Contact forces on a line: energy bounds for AAB, AAC and AABC with masses 4 : 1 : 1

Particles on a continuous line, at zero total momentum, have H = Σpᵢ²/2mᵢ − Σgᵢⱼ δ(xᵢ − xⱼ), with ħ = 1, masses m_A = 4, m_B = 1 and m_C = 1, and couplings g_AA = 0, g_AB = 1, g_AC = 1 and g_BC = 2. Like particles are bosons. Bound the bottom E of the spectrum of AAB, AAC and AABC, and test its stability.

Bounds given as decimals are rounded outwards (lower ones down, upper ones up), and decimal values of ε down. Percentages come from the printed numbers.

Pairs. If the kinetic energy is shared out as Σaᵢⱼpᵢⱼ², with pᵢⱼ conjugate to xᵢ − xⱼ, each attractive pair contributes at least −g²/4a. With μ the reduced mass, the naive a = 1/[2μ(N − 1)], for N particles, drops the pairs' overall motion, and Hall and Post's a = (mᵢ + mⱼ)/(2μΣm) does not. Their optimized version also mixes spectators' momenta into each pᵢⱼ (particles are numbered alphabetically). Percentages are gaps to the best upper bound, relative to its size.
For AAB, the attractive pairs AB get a = 5/16 and E ≥ 2 × (−4/5) = −8/5 (74%), or a = 25/72 and E ≥ 2 × (−18/25) = −36/25 (57%). With p₁₃ = (p₁ − p₃)/2 + (1/1202)p₂, the shares can be a = 0.49944, rounded down, and E ≥ −1.0012 (8.8%).
For AAC, the attractive pairs AC get a = 5/16 and E ≥ 2 × (−4/5) = −8/5 (74%), or a = 25/72 and E ≥ 2 × (−18/25) = −36/25 (57%). With p₁₃ = (p₁ − p₃)/2 + (1/1202)p₂, the shares can be a = 0.49944, rounded down, and E ≥ −1.0012 (8.8%).
For AABC, the attractive pairs AB, AC and BC get a = (5/24, 5/24, 1/3) and E ≥ 2 × (−6/5) + 2 × (−6/5) − 3 = −39/5 (92%), or a = (5/16, 5/16, 1/5) and E ≥ 2 × (−4/5) + 2 × (−4/5) − 5 = −41/5 (102%). With p₁₃ = (p₁ − p₃)/2 + (3/61)p₂ + (5/122)p₄, p₁₄ = (p₁ − p₄)/2 + (3/61)p₂ + (5/122)p₃ and p₃₄ = (p₃ − p₄)/2, the shares can be a = (0.3074, 0.3074, 0.6400), rounded down, and E ≥ −4.816 (19%).

Orderings. Cut space into the orderings of the particles, and split each contact's g into shares y and y′ for the two orderings that meet there. In one ordering, give the particles numbers u that step up by y from left to right. Completing the squares |∂ᵢΨ + 2mᵢuᵢΨ|², with Σmu shifted to 0, absorbs those shares and leaves the energy ε = −2[Σmu² − (Σmu)²/Σm], so E ≥ min ε. One choice is y = g/2. Another is Barta's, 2mᵢuᵢ = −∂ᵢ ln ψ for ψ = exp(−Σκᵢⱼ|xᵢ − xⱼ|) with κ = μg, and then ε is ψ's local energy. Mirror images are counted together.
For AAB, κ = 0 (AA) and 4/5 (AB).
ordering | ε for y = g/2 | 2mu from ψ | its ε
AAB | −4/9 | −4/5, −4/5, 8/5 | −36/25
ABA | −4 | −4/5, 0, 4/5 | −4/25
Halving is limited by ABA, where u = (0, 1/2, 1) and E ≥ −2[17/4 − (9/2)²/9] = −4 (335%). Barta's choice is limited by AAB, and gives E ≥ −36/25 (57%).
For AAC, κ = 0 (AA) and 4/5 (AC).
ordering | ε for y = g/2 | 2mu from ψ | its ε
AAC | −4/9 | −4/5, −4/5, 8/5 | −36/25
ACA | −4 | −4/5, 0, 4/5 | −4/25
Halving is limited by ACA, where u = (0, 1/2, 1) and E ≥ −2[17/4 − (9/2)²/9] = −4 (335%). Barta's choice is limited by AAC, and gives E ≥ −36/25 (57%).
For AABC, κ = 0 (AA), 4/5 (AB), 4/5 (AC) and 1 (BC).
ordering | ε for y = g/2 | 2mu from ψ | its ε
AABC | −21/5 | −8/5, −8/5, 3/5, 13/5 | −21/5
AACB | −21/5 | −8/5, −8/5, 3/5, 13/5 | −21/5
ABAC | −29/5 | −8/5, −1, 0, 13/5 | −21/5
ABCA | −17 | −8/5, −1, 1, 8/5 | −41/25
ACAB | −29/5 | −8/5, −1, 0, 13/5 | −21/5
BAAC | −1 | −13/5, 0, 0, 13/5 | −169/25
Halving is limited by ABCA, where u = (0, 1/2, 3/2, 2) and E ≥ −2[37/2 − 10²/10] = −17 (319%). Barta's choice is limited by BAAC, and gives E ≥ −169/25 (67%).

Best shares. Maximizing min ε, with y + y′ ≥ g at each contact, is a convex problem, whose solution is rounded here. The last column compares its multipliers with the orderings' probabilities in the best one-term trial state, each rounded so that they add up to 1. For AAB:
ordering | y | ε | probability
AAB | 0, 0.75 | −1.0000 | 0.750 / 0.632
ABA | 0.25, 0.25 | −1.0000 | 0.250 / 0.368
So E ≥ −1.0000 (8.7%, 0.05 s).
For AAC:
ordering | y | ε | probability
AAC | 0, 0.75 | −1.0000 | 0.750 / 0.632
ACA | 0.25, 0.25 | −1.0000 | 0.250 / 0.368
So E ≥ −1.0000 (8.7%, <0.01 s).
For AABC:
ordering | y | ε | probability
AABC | 0, 0.5, 1 | −4.200 | 0.176 / 0.167
AACB | 0, 0.5, 1 | −4.200 | 0.176 / 0.167
ABAC | −0.02, 0.5, 1.05 | −4.173 | 0.162 / 0.166
ABCA | −0.05, 1, −0.05 | −4.240 | 0.108 / 0.174
ACAB | −0.02, 0.5, 1.05 | −4.173 | 0.162 / 0.166
BAAC | 1.02, 0, 1.02 | −4.162 | 0.216 / 0.160
So E ≥ −4.240, and with six decimals in y, E ≥ −4.188 (3.2%, 0.03 s).

Upper bounds. The state exp(−Σ c × gap between neighbours) is continuous if each rate c depends only on the two groups that the gap separates, and an ordering then has weight Π1/c, as does its mirror image.
For AAB, ψ has c = 4/5 (A|AB) and 8/5 (B|AA), and the weighted mean of its ε gives E ≤ −4/5. Rates (1.2, 1.4) give −0.9000, and a sum of six such terms gives −0.9199 (0.1 s).
For AAC, ψ has c = 4/5 (A|AC) and 8/5 (C|AA), and the weighted mean of its ε gives E ≤ −4/5. Rates (1.2, 1.4) give −0.9000, and a sum of six such terms gives −0.9199 (0.1 s).
For AABC, ψ has c = 8/5 (A|ABC), 13/5 (B|AAC), 13/5 (C|AAB), 16/5 (AA|BC) and 13/5 (AB|AC), and the weighted mean of its ε gives E ≤ −3.759. Rates (2.3, 2.4, 2.4, 3.2, 3.2) give −3.999, and a sum of six such terms gives −4.060 (0.9 s).

Result. The same method bounds the fragments, whose energies are the break-up thresholds. For AAB, −1.0000 ≤ E ≤ −0.9199. The thresholds obey E(AB) ≥ −2/5 and E(AA) ≥ 0, so AAB is stable by at least 0.51. For AAC, −1.0000 ≤ E ≤ −0.9199. The thresholds obey E(AC) ≥ −2/5 and E(AA) ≥ 0, so AAC is stable by at least 0.51. For AABC, −4.188 ≤ E ≤ −4.060. The thresholds obey E(ABC) ≥ −2.402, E(AAB) ≥ −1.000, E(AAC) ≥ −1.000 and E(BC) + E(AA) ≥ −1.000, and the rest are no lower than the last, so AABC is stable by at least 1.6.